Delsarte–Yudin and Cohn–Woo three-point bounds for 34 axes on ℝP⁷ with the frame potential (1 − r²)⁴

N = 34 undirected axes in ℝ⁸ act as classical particles. Two at an angle θ have the distance r = sin θ. The energy E sums (1 − r²)⁴ over all 561 pairs, and E₀ is its minimum.

Bounds are rounded outwards (lower ones down, upper ones up). The percentages that pairs and triples leave or close come from the printed bounds.

With t = cos²θ, a pair has f(t) = t⁴. The zonal polynomials of ℝP⁷ are P₁ = (8t − 1)/7, P₂ = (40t² − 20t + 1)/21, P₃ = (896t³ − 840t² + 180t − 5)/231, P₄ = (3840t⁴ − 5376t³ + 2240t² − 280t + 5)/429, … By the addition theorem, each structure factor S_k = 1 + (1/17) Σ_pairs P_k(t) is a sum of squares. For h = Σ c_k P_k,
E = 578 c₀ − 17 h(1) + Σ_pairs (f − h) + 17 Σ_(k≥1) c_k S_k,
so E₀ ≥ 578 c₀ − 17 h(1) if h ≤ f and c₁, c₂, … ≥ 0.

Where should h touch f? The uniform moments are ⟨t^j⟩ = 1/8, 3/80, … If S₁ to S_m vanished, a particle's 33 partners would have Σ t^j = 34⟨t^j⟩ − 1 = 13/4, 11/40, … up to j = m. Rule m, the Gauss or Radau quadrature for these sums, puts w partners at each root t of a polynomial. As f's derivatives are nonnegative, its Hermite interpolant there is an h ≤ f. Each has c_k ≥ 0, and proves E₀ ≥ 17 Σ w f. The last column is the rule's own 1 + Σ w P_(m+1)(t), which no real configuration can make negative. All entries are calculated from the unrounded t and w.
m | polynomial | t (w) | f(t) | lower bound | S_(m+1)
1 | 132t − 13 | 0.098 (33) | 9.408×10⁻⁵ | 0.0527 | 0.086
At m = 2 the rule needs w = −5.4 at t = 0. Rule 1 has S₃ = 1.8, S₄ = 0.57, S₅ = 1.2, S₆ = 1.0, S₇ = 0.93, and nothing negative up to k = 12, so by duality those degrees add nothing.

The tangent at t = 0.1 is, to 7 decimals,
h = 0.0001 + 0.004(t − 0.1)
= −0.0003 + 0.004t
= 0.0002 + 0.0035 P₁.
Here f − h = (t − 0.1)² f⁽²⁾(ξ)/2 ≥ 0, h(1) = 0.0037 and E₀ ≥ 0.052.

Rule 1 needs equiangular axes with Σ_z (x·z)(z·y) = (17/4) x·y. Among the 32 triangles on a pair, positive minus negative products of cosines would number (9/4)/√t = 7.1696, so 19.5848 would be positive, which isn't an integer. About one particle, each of its partners would see others at azimuthal cosines 0.239 (×19.585), −0.457 (×12.415), so (from the unrounded values) their structure factors on S⁶ would start 0, 0, 0.12, 0.07, 2.1, 1.64.

For three distinct particles x, y, z let u = x·y, v = x·z, p = y·z − uv and q = (1 − u²)(1 − v²). The zonal polynomials of the azimuths about x become Q₀ = 1, Q₁ = p, Q₂ = (7p² − q)/6, Q₃ = (3p³ − pq)/2, Q₄ = (33p⁴ − 18p²q + q²)/16, Q₅ = (143p⁵ − 110p³q + 15pq²)/48, … Averaged over triples, for i, j of the parity of k, M_k[i, j] = 32⟨u^i v^j Q_k⟩ + ⟨u^(i+j) (1 − u²)^k⟩ is positive semidefinite, by the same addition theorem, and the Gram determinant requires q ≥ p². A semidefinite program adds this up to total degree D, and interval arithmetic verifies its bound.
D | moments | nearest shells t (w) with w > 0.06, uncertified | lower bound | seconds
8 | 14 | 0.1 (33) | no gain | 0.4
12 | 33 | 0.1 (33) | no gain | 0.8
16 | 63 | 0.1 (33) | no gain | 2.2
20 | 107 | 0.1 (33) | no gain | 7.6

The best of 1000 numerical descents has, numerically, 4 kinds of site (15 + 12 + 6 + 1), with t from 0.006 to 0.135. Its verified energy gives 0.0527 ≤ E₀ ≤ 0.0725. Pairs alone leave 27% of the upper bound. Triples close 0% of that at D = 8, 0% at D = 12, 0% at D = 16 and 0% at D = 20, leaving 27%.